Concavity in a coupling for atoms coupled to cavities on a star with three arms

The bonds ⟨ij⟩ are 1–2, 1–3, 1–4. N bosonic excitations hop by −Σ t(bᵢ†bⱼ + bⱼ†bᵢ). On sites 2, 3 and 4 a two-level atom holds at most one, at energy δ, and elsewhere a cavity holds any number, at energy 0. Bound the lowest eigenvalue E(δ) over the whole range given, and at its midpoint the ground-state mean O of dH/dδ, which is the number of excited atoms.
  (a) N = 3; t = 1; −1 ≤ δ ≤ 1
  (b) N = 3; t = 3; 3 ≤ δ ≤ 5
  (c) N = 3; t = 1; −8 ≤ δ ≤ −4
  (d) N = 3; t = 3; 1 ≤ δ ≤ 7

Bounds are rounded outwards (lower ones down, upper ones up). Percentages come from the rounded numbers as printed.

(a) Use the symmetric wavefunction ψ of the N positions, labelled by the sites' occupations. A hop from a site with n bosons then carries a factor n. No off-diagonal element is positive, so by Perron–Frobenius some ground state is nonnegative and has every symmetry. Up to the site permutations (2 3 4) and (2 3), the amplitudes (with their weights) are ψ₁ on 3000 (1), ψ₂ on 2100 (9), ψ₃ on 1110 (18), ψ₄ on 0111 (6). The weight w counts the configurations that share an amplitude, times N!/Π nᵢ!. H is symmetric for the squared norm Σ wψ², and ⟨H⟩ = Σ wψ(Hψ)/Σ wψ². On the amplitudes, H acts as
  (Hψ)₁ = −9ψ₂
  (Hψ)₂ = −ψ₁ + δψ₂ − 4ψ₃
  (Hψ)₃ = −2ψ₂ + 2δψ₃ − ψ₄
  (Hψ)₄ = −3ψ₃ + 3δψ₄

For any positive ψ, the lowest level is a weighted average of the entry-by-entry ratios Hψ/ψ, as the overlap of ψ with that nonnegative ground state shows. So the least ratio is a lower bound (Barta). Barta's bound at the two ends:
  at δ = −1, ψ = (56, 35, 27, 30) gives Hψ = (−315, −199, −154, −171) and E ≥ −154/27 ≥ −5.71
  at δ = 1, ψ = (51, 19, 8, 4) gives Hψ = (−171, −64, −26, −12) and E ≥ −64/19 ≥ −3.37
A minimum of linear functions is concave, so in between E lies above the chord through these bounds: E ≥ −4.54 + 1.17δ.

The trial state (15, 7, 4, 3) gives
  E ≤ [−945 − 1953 − 1224 − 216 + (441 + 576 + 162)δ]/(225 + 441 + 288 + 54) = (−4338 + 1179δ)/1008,
so −4.540 ≤ E(0) ≤ −4.3. The midpoint's ground state is a trial state at both ends, so E(midpoint ± s) ≤ E(midpoint) ± sO. Thus (−3.37 + 4.3) ≤ O ≤ (−4.3 + 5.71), or 0.930 ≤ O ≤ 1.410. Numerically (uncertified) E(0) ≈ −4.306 and O ≈ 1.149, so the range is 42% of |O|.

(b) Now
  (Hψ)₁ = −27ψ₂
  (Hψ)₂ = −3ψ₁ + δψ₂ − 12ψ₃
  (Hψ)₃ = −6ψ₂ + 2δψ₃ − 3ψ₄
  (Hψ)₄ = −9ψ₃ + 3δψ₄

Barta's bound at the two ends:
  at δ = 3, ψ = (51, 19, 8, 4) gives Hψ = (−513, −192, −78, −36) and E ≥ −192/19 ≥ −10.11
  at δ = 5, ψ = (53, 17, 6, 3) gives Hψ = (−459, −146, −51, −9) and E ≥ −459/53 ≥ −8.67
The chord gives E ≥ −12.27 + 0.72δ.

The trial state (15, 5, 2, 1) gives
  E ≤ [−2025 − 3105 − 1188 − 108 + (225 + 144 + 18)δ]/(225 + 225 + 72 + 6) = (−6426 + 387δ)/528,
so −9.390 ≤ E(4) ≤ −9.23. The ends then give (−8.67 + 9.23) ≤ O ≤ (−9.23 + 10.11), or 0.560 ≤ O ≤ 0.880. Numerically E(4) ≈ −9.256 and O ≈ 0.719, so the range is 45% of |O|.

(c) Now
  (Hψ)₁ = −9ψ₂
  (Hψ)₂ = −ψ₁ + δψ₂ − 4ψ₃
  (Hψ)₃ = −2ψ₂ + 2δψ₃ − ψ₄
  (Hψ)₄ = −3ψ₃ + 3δψ₄

Barta's bound at the two ends:
  at δ = −8, ψ = (1, 2, 7, 54) gives Hψ = (−18, −45, −170, −1317) and E ≥ −439/18 ≥ −24.39
  at δ = −4, ψ = (5, 7, 14, 53) gives Hψ = (−63, −89, −179, −678) and E ≥ −678/53 ≥ −12.80
The chord gives E ≥ −1.21 + 2.8975δ.

The trial state (0, 1, 3, 15) gives
  E ≤ [−108 − 918 − 810 + (9 + 324 + 4050)δ]/(9 + 162 + 1350) = (−1836 + 4383δ)/1521,
so −18.595 ≤ E(−6) ≤ −18.49. The ends then give (−12.8 + 18.49)/2 ≤ O ≤ (−18.49 + 24.39)/2, or 2.845 ≤ O ≤ 2.950. Numerically E(−6) ≈ −18.513 and O ≈ 2.910, so the range is 3.6% of |O|.

(d) Now
  (Hψ)₁ = −27ψ₂
  (Hψ)₂ = −3ψ₁ + δψ₂ − 12ψ₃
  (Hψ)₃ = −6ψ₂ + 2δψ₃ − 3ψ₄
  (Hψ)₄ = −9ψ₃ + 3δψ₄

Barta's bound at the two ends:
  at δ = 1, ψ = (59, 26, 13, 8) gives Hψ = (−702, −307, −154, −93) and E ≥ −702/59 ≥ −11.90
  at δ = 7, ψ = (36, 10, 3, 1) gives Hψ = (−270, −74, −21, −6) and E ≥ −15/2 = −7.5
The chord gives E ≥ −12.633 + 0.733δ, with its left end kept and its slope rounded down.

The trial state (15, 5, 2, 1) gives
  E ≤ [−2025 − 3105 − 1188 − 108 + (225 + 144 + 18)δ]/(225 + 225 + 72 + 6) = (−6426 + 387δ)/528,
so −9.701 ≤ E(4) ≤ −9.23. The ends then give (−7.5 + 9.23)/3 ≤ O ≤ (−9.23 + 11.9)/3, or 0.576 ≤ O ≤ 0.890. Numerically E(4) ≈ −9.256 and O ≈ 0.719, so the range is 44% of |O|.